Frustrated array of π junctions on the stacked kagome lattice: moment bootstrap

On the infinite stacked kagome lattice (kagome layers directly above one another), each site has a phase θ and an integer charge n = −i∂/∂θ. A site has 4 in-plane bonds and 2 interlayer bonds. With θ_ij = θ_i − θ_j,
H = ½ Σ n_i² + (2/3) Σ_in-plane cos θ_ij + (1/15) Σ_interlayer cos θ_ij.
Bound the ground-state energy per site, e.

Bounds and proved ranges are rounded outwards (lower ends down, upper ends up). Gaps come from the rounded bounds.

A first lower bound is an uncertainty relation. Let C + iS = −(2/3) Σ_in-plane exp i(θ − θ_j) − (1/15) Σ_interlayer exp i(θ − θ_j) around a site, so that C² + S² ≤ 7.84. For A = n − i(0.4)S, A†A ≥ 0 reads n² ≥ 0.4C − 0.16S². A site's energy is at least ½n² − ½C ≥ 0.08C² − 0.3C − 0.6272, so e ≥ −0.90845.

Trial states give the upper bounds −0.197 from a mean-field product with |⟨exp iθ⟩| = 0.76; −0.212 from a product of clusters of 3 sites.

The bootstrap works with the moments of a large periodic lattice's ground state, which stays a ground state when averaged over the space group, complex conjugation, the global phase and (θ, n) → (−θ, −n). Let 1 be a neighbour of site 0 across an in-plane bond and 2 be a neighbour across an interlayer bond, with a prime for another such neighbour, and average over the choices. Products are Weyl-ordered. Then
e = ½⟨n²⟩ + (4/3)⟨cos(θ₀ − θ₁)⟩ + (1/15)⟨cos(θ₀ − θ₂)⟩.
Minimizing this under constraints that the ground state obeys gives a lower bound. For any operators O, the matrix ⟨O†O′⟩ is positive (positivity), and ⟨[H, O]⟩ = 0 (stationarity). As no O can lower the energy, the matrix G(O, O′) = ½⟨O†[H, O′] + O′†[H, O]⟩ is positive too (stability). For example,
⟨[H, n₀ exp i(θ₀ − θ₁)]⟩ = 1/3 + ⟨cos(θ₁ − θ₁′)⟩ + (1/15)⟨cos(θ₁ − θ₂)⟩ − ⟨n₀n₁ cos(θ₀ − θ₁)⟩ + ⟨n₀² cos(θ₀ − θ₁)⟩ − (1/3)⟨cos(2θ₀ − 2θ₁)⟩ − ⟨cos(2θ₀ − θ₁ − θ₁′)⟩ − (1/15)⟨cos(2θ₀ − θ₁ − θ₂)⟩ = 0
⟨[H, n₀ exp i(θ₀ − θ₂)]⟩ = 1/30 + (4/3)⟨cos(θ₁ − θ₂)⟩ + (1/30)⟨cos(θ₂ − θ₂′)⟩ − ⟨n₀n₂ cos(θ₀ − θ₂)⟩ + ⟨n₀² cos(θ₀ − θ₂)⟩ − (1/30)⟨cos(2θ₀ − 2θ₂)⟩ − (4/3)⟨cos(2θ₀ − θ₁ − θ₂)⟩ − (1/30)⟨cos(2θ₀ − θ₂ − θ₂′)⟩ = 0
G(n, n) = −(4/3)⟨cos(θ₀ − θ₁)⟩ − (1/15)⟨cos(θ₀ − θ₂)⟩
G(exp(iθ), exp(iθ)) = 1/2
G(n exp(iθ), n exp(iθ)) = 1/8 + (3/2)⟨n²⟩ − (4/3)⟨cos(θ₀ − θ₁)⟩ − (1/15)⟨cos(θ₀ − θ₂)⟩
G(exp(iθ), n exp(iθ)) = 1/4 + ⟨n²⟩

The first rung is positivity for the operators 1, n₀, and n_j and exp ±iθ_0j for the 6 neighbours j of site 0. Later rungs add stationarity and stability, which grow with the moments in use, and these groups of operators (not counting any that the first rung has):
phases (25 operators): exp iθ within two steps
two-step (66 operators): exp iθ_ik for two-step paths ijk that contain site 0
doubles (12 operators): exp 2iθ_ij on bonds at site 0
kicks (38 operators): exp iθ_i times 1, n_i, n_j or exp iθ_ij on the same bonds
currents (24 operators): n_i exp ±iθ_ij there
Each dual certificate is checked in interval arithmetic. Its residual is controlled by a priori bounds from ⟨n²⟩ ≤ 2.9, which holds because e is at most the energy of n = 0.

Each row keeps the earlier constraints. Where there was a choice, the first column shows the gap that each candidate would leave, and the best was taken. Gaps to −0.212 are relative to the best trial state's gain over the state n = 0, which is 0.212.
gap if added | added | moments | largest matrix | e ≥ | gap | seconds (other candidates excluded)
– | first rung | 20 | 20 | −0.412 | 94% | 0.01
phases 94%, two-step 70%, doubles 92%, kicks 57%, currents 58%, stationarity 94%, stability 94% | kicks | 66 | 38 | −0.333 | 57% | 0.02
phases 56%, two-step 51%, doubles 57%, currents 57%, stationarity 55%, stability 57% | two-step | 218 | 86 | −0.321 | 51% | 0.1
phases 50%, doubles 51%, currents 45%, stationarity 48%, stability 50% | currents | 238 | 110 | −0.307 | 45% | 0.2
phases 44%, doubles 42%, stationarity 42%, stability 42% | stability | 653 | 110 | −0.300 | 42% | 2
phases 41%, doubles 41%, stationarity 39% | stationarity | 653 | 110 | −0.294 | 39% | 2
phases 38%, doubles 38% | doubles | 752 | 122 | −0.293 | 38% | 2
– | phases | 927 | 122 | −0.292 | 38% | 3
The last rung has 91 stationarity equations. Its gap is 48% without two-step, 46% without currents, 41% without stability, 41% without stationarity and still 38% without any one of doubles, phases or kicks.

Some optimal moments of the first and last rungs follow. They are uncertified, and quantities at an optimum use their unrounded values. Extremizing a moment on the last rung, with the energy held below the best trial state's, proves a range for it. A dash marks a first-rung moment that isn't in e.
moment | first rung | last rung | proved range
⟨n²⟩ | 0.24 | 0.33 | 0.15 to 0.58
⟨cos(θ₀ − θ₁)⟩ | −0.37 | −0.32 | −0.35 to −0.21
⟨cos(θ₀ − θ₂)⟩ | −0.58 | −0.42 | −0.65 to 0.52
⟨n₀n₁⟩ | – | −0.07 | −0.19 to 0.13
⟨cos(2θ₀ − 2θ₁)⟩ | – | −0.07 | −0.16 to 0.21
At the last optimum, G(exp(iθ), n exp(iθ))² ≤ G(exp(iθ), exp(iθ)) G(n exp(iθ), n exp(iθ)) reads 0.577² ≤ 0.500 × 1.07. In all, −0.292 ≤ e ≤ −0.212. Fitted to the last rung's moments, the operator A ≈ n₀ + 0.41i Σ_in-plane sin θ_0j + 0.14i Σ_interlayer sin θ_0j + 0.032i Σ_in-plane sin 2θ_0j − 0.0024i Σ_interlayer sin 2θ_0j has ⟨A†A⟩ = 0.00058 before rounding, against 0.33 for its first term alone, so its square is a nearly tight constraint.

With kicks, two-step, currents, stability and stationarity added, at other Josephson couplings:
factor | e ≥ | trial state's e | ⟨n²⟩
1/4 | −0.027 | −0.011 | 0.027 to 0.126
1/2 | −0.096 | −0.041 | 0.06 to 0.36
2 | −0.789 | −0.693 | 0.39 to 0.83
4 | −1.93 | −1.80 | 0.75 to 1.16